Sobolev's inequality for an ellipsoidal well

A particle in three dimensions has H = −∇² − λv (ħ²/2m = 1), with v = s e^(−s) and s² = 2x² + y² + 4z². Enclose the coupling λ* above which it binds.

Bounds are rounded outwards (lower ones down, upper ones up). Their gap and ratio come from the rounded numbers as printed.

Sobolev's inequality ∫|∇ψ|² ≥ 3(π/2)^(4/3)‖ψ‖₆² and Hölder's exclude binding while λ(∫v^(3/2))^(2/3) ≤ 3(π/2)^(4/3). The form s² has the matrix [[2, 0, 0], [0, 1, 0], [0, 0, 4]], with determinant 8 and trace 7. As ∫s²v^(3/2) ds = 35√6·√π/81, ∫v^(3/2) = 4π·(35√6·√π/81)/√8 = 70√3·π^(3/2)/81, and λ* ≥ 3(2187π/78400)^(1/3) > 1.332.

For a trial function f(s), cut off far out, |∇s|² averages to a third of the trace. Here f = (1 − e^(−s/2))/s has ∫s²f′² ds = 1/4 and ∫s²vf² ds = 13/36, so λ* ≤ (7/3)·(1/4)/(13/36) = 21/13 < 1.616.

So 1.332 ≤ λ* ≤ 1.616, a gap of 18% of the upper bound. The bounds' ratio is 1.21, of which a factor 1.17 is the arithmetic over the geometric mean of the matrix's eigenvalues.